Sharing out the kinetic energy in H₆⁵⁺ as a piece of the simple cubic lattice

Nuclei 1–6, each of charge 1, are fixed at (0,0,1), (0,1,1), (1,0,1), (1,1,1), (2,1,0) and (2,1,1). An electron in ℝ³, at distances r₁, …, r₆ from them, has H = −½Δ − 1/r₁ − … − 1/r₆ in atomic units. How well do fragments of fewer than 6 nuclei bound its ground energy E from below?

Bounds are rounded outwards (lower ones down, upper ones up). Gaps, and the percentages of them closed, come from the printed bounds.

The point group is C₁, and no two sites are equivalent. The distances are
site | to 1 | to 2 | to 3 | to 4 | to 5 | to 6
1 | 0 | 1 | 1 | 1.41 | 2.45 | 2.24
2 | 1 | 0 | 1.41 | 1 | 2.24 | 2
3 | 1 | 1.41 | 0 | 1 | 1.73 | 1.41
4 | 1.41 | 1 | 1 | 0 | 1.41 | 1
5 | 2.45 | 2.24 | 1.73 | 1.41 | 0 | 1
6 | 2.24 | 2 | 1.41 | 1 | 1 | 0

If H is an average of Hamiltonians with charges on fewer sites, E is at least the average of their ground energies, since H's ground state is a trial state for each of these fragments. Single atoms do best with charge 6 each and the weights 1/6, 1/6, 1/6, 1/6, 1/6 and 1/6, which gives E ≥ −18. For more sites, a search with linear programs picks weights, and charges in steps of 0.5. Beyond pairs it skips some sets of sites, favouring the most spread out. Pairs are certified in spheroidal coordinates, larger fragments by Birman–Schwinger.

With nearest-neighbour pairs:
−½Δ − 3/r₁ − 3/r₃ (sites 1 apart) ≥ −8.199, weight 1/3
−½Δ − 3/r₂ − 3/r₄ (sites 1 apart) ≥ −8.199, weight 1/3
−½Δ − 3/r₅ − 3/r₆ (sites 1 apart) ≥ −8.199, weight 1/3
The charges add up: (1/3)(3) = 1 on {1}; (1/3)(3) = 1 on {2}; (1/3)(3) = 1 on {3}; (1/3)(3) = 1 on {4}; (1/3)(3) = 1 on {5}; (1/3)(3) = 1 on {6}. So E ≥ −(1/3)(8.199) − (1/3)(8.199) − (1/3)(8.199) ≥ −8.199.

With all pairs:
−½Δ − 3/r₁ − 3/r₄ (sites 1.41 apart) ≥ −6.981, weight 1/3
−½Δ − 3/r₂ − 3/r₆ (sites 2 apart) ≥ −6.108, weight 1/3
−½Δ − 3/r₃ − 3/r₅ (sites 1.73 apart) ≥ −6.425, weight 1/3
The charges add up: (1/3)(3) = 1 on {1}; (1/3)(3) = 1 on {2}; (1/3)(3) = 1 on {3}; (1/3)(3) = 1 on {4}; (1/3)(3) = 1 on {5}; (1/3)(3) = 1 on {6}. So E ≥ −(1/3)(6.981) − (1/3)(6.108) − (1/3)(6.425) ≥ −6.505.

With triples:
−½Δ − 2/r₁ − 2/r₄ − 2/r₅ (sites 1.41, 2.45, 1.41 apart) ≥ −5.040, weight 1/2
−½Δ − 2/r₂ − 2/r₃ − 2/r₆ (sites 1.41, 2, 1.41 apart) ≥ −5.175, weight 1/2
The charges add up: (1/2)(2) = 1 on {1}; (1/2)(2) = 1 on {2}; (1/2)(2) = 1 on {3}; (1/2)(2) = 1 on {4}; (1/2)(2) = 1 on {5}; (1/2)(2) = 1 on {6}. So E ≥ −(1/2)(5.040) − (1/2)(5.175) ≥ −5.108.

With quadruples:
−½Δ − 2/r₁ − 1/r₂ − 2/r₄ − 2/r₅ (sites 1, 1.41, 2.45, 1, 2.24, 1.41 apart) ≥ −6.084, weight 1/14
−½Δ − 1.5/r₁ − 1/r₃ − 2/r₄ − 1/r₅ (sites 1, 1.41, 2.45, 1, 1.73, 1.41 apart) ≥ −4.966, weight 4/21
−½Δ − 2/r₁ − 1/r₃ − 2/r₄ − 1.5/r₅ ≥ −5.816, weight 2/21
−½Δ − 2/r₁ − 1.5/r₄ − 0.5/r₅ − 1.5/r₆ (sites 1.41, 2.45, 2.24, 1.41, 1, 1 apart) ≥ −4.527, weight 4/21
−½Δ − 2/r₂ − 1.5/r₃ − 1/r₅ − 1.5/r₆ (sites 1.41, 2.24, 2, 1.73, 1.41, 1 apart) ≥ −4.705, weight 8/21
−½Δ − 2.5/r₂ − 2/r₃ − 1/r₅ − 2/r₆ ≥ −6.440, weight 1/21
−½Δ − 2/r₂ − 2/r₃ − 2/r₆ (sites 1.41, 2, 1.41 apart) ≥ −5.175, weight 1/42
The charges add up: (1/14)(2) + (4/21)(1.5) + (2/21)(2) + (4/21)(2) = 1 on {1}; (1/14)(1) + (8/21)(2) + (1/21)(2.5) + (1/42)(2) = 1 on {2}; (4/21)(1) + (2/21)(1) + (8/21)(1.5) + (1/21)(2) + (1/42)(2) = 1 on {3}; (1/14)(2) + (4/21)(2) + (2/21)(2) + (4/21)(1.5) = 1 on {4}; (1/14)(2) + (4/21)(1) + (2/21)(1.5) + (4/21)(0.5) + (8/21)(1) + (1/21)(1) = 1 on {5}; (4/21)(1.5) + (8/21)(1.5) + (1/21)(2) + (1/42)(2) = 1 on {6}. So E ≥ −(1/14)(6.084) − (4/21)(4.966) − (2/21)(5.816) − (4/21)(4.527) − (8/21)(4.705) − (1/21)(6.440) − (1/42)(5.175) ≥ −5.019.

All 6 nuclei together, with 8 Sturmian shells each, give −4.7465 ≤ E ≤ −4.7365 in 2.4 s. Gaps are measured from −4.7365.
fragments | site sets tried | lower | gap/(−E) | previous gap closed | added time
atoms | 6 | −18 | 280% | – | –
nearest-neighbour pairs | 6 | −8.199 | 73% | 74% | 0.1 s
all pairs | 15 | −6.505 | 37% | 49% | 0.4 s
triples | 9 | −5.108 | 7.8% | 79% | 14 s
quadruples | 7 | −5.019 | 6.0% | 24% | 37 s

By weight, the chosen pairs are 1.71 apart, against 1.49 over all 15 pairs. Searching again without one pair takes −6.505 to −6.623 for {1,4}, −6.623 for {2,6} and −6.623 for {3,5}. The pair bound lets each fragment choose its own state, with these uncertified moments:
state | ⟨−½Δ⟩ | ⟨1/r⟩ at 1 | ⟨1/r⟩ at 2 | ⟨1/r⟩ at 3 | ⟨1/r⟩ at 4 | ⟨1/r⟩ at 5 | ⟨1/r⟩ at 6
{1,4}, charges 3, 3 | 3.93 | 1.82 | – | – | 1.82 | – | –
{2,6}, charges 3, 3 | 4.13 | – | 1.71 | – | – | – | 1.71
{3,5}, charges 3, 3 | 4.00 | – | – | 1.74 | – | 1.74 | –
all 6 | 1.4 | 0.909 | 0.982 | 1.19 | 1.40 | 0.708 | 0.909
On average they pay 4.02 of kinetic energy for 10.5 of attraction, where the real state pays 1.4 for 6.1.

The nuclei repel by at least 11.20, so the −8.199 from nearest-neighbour pairs, unlike the atoms' bound, puts this geometry above −0.5, the energy of hydrogen and 5 distant bare nuclei.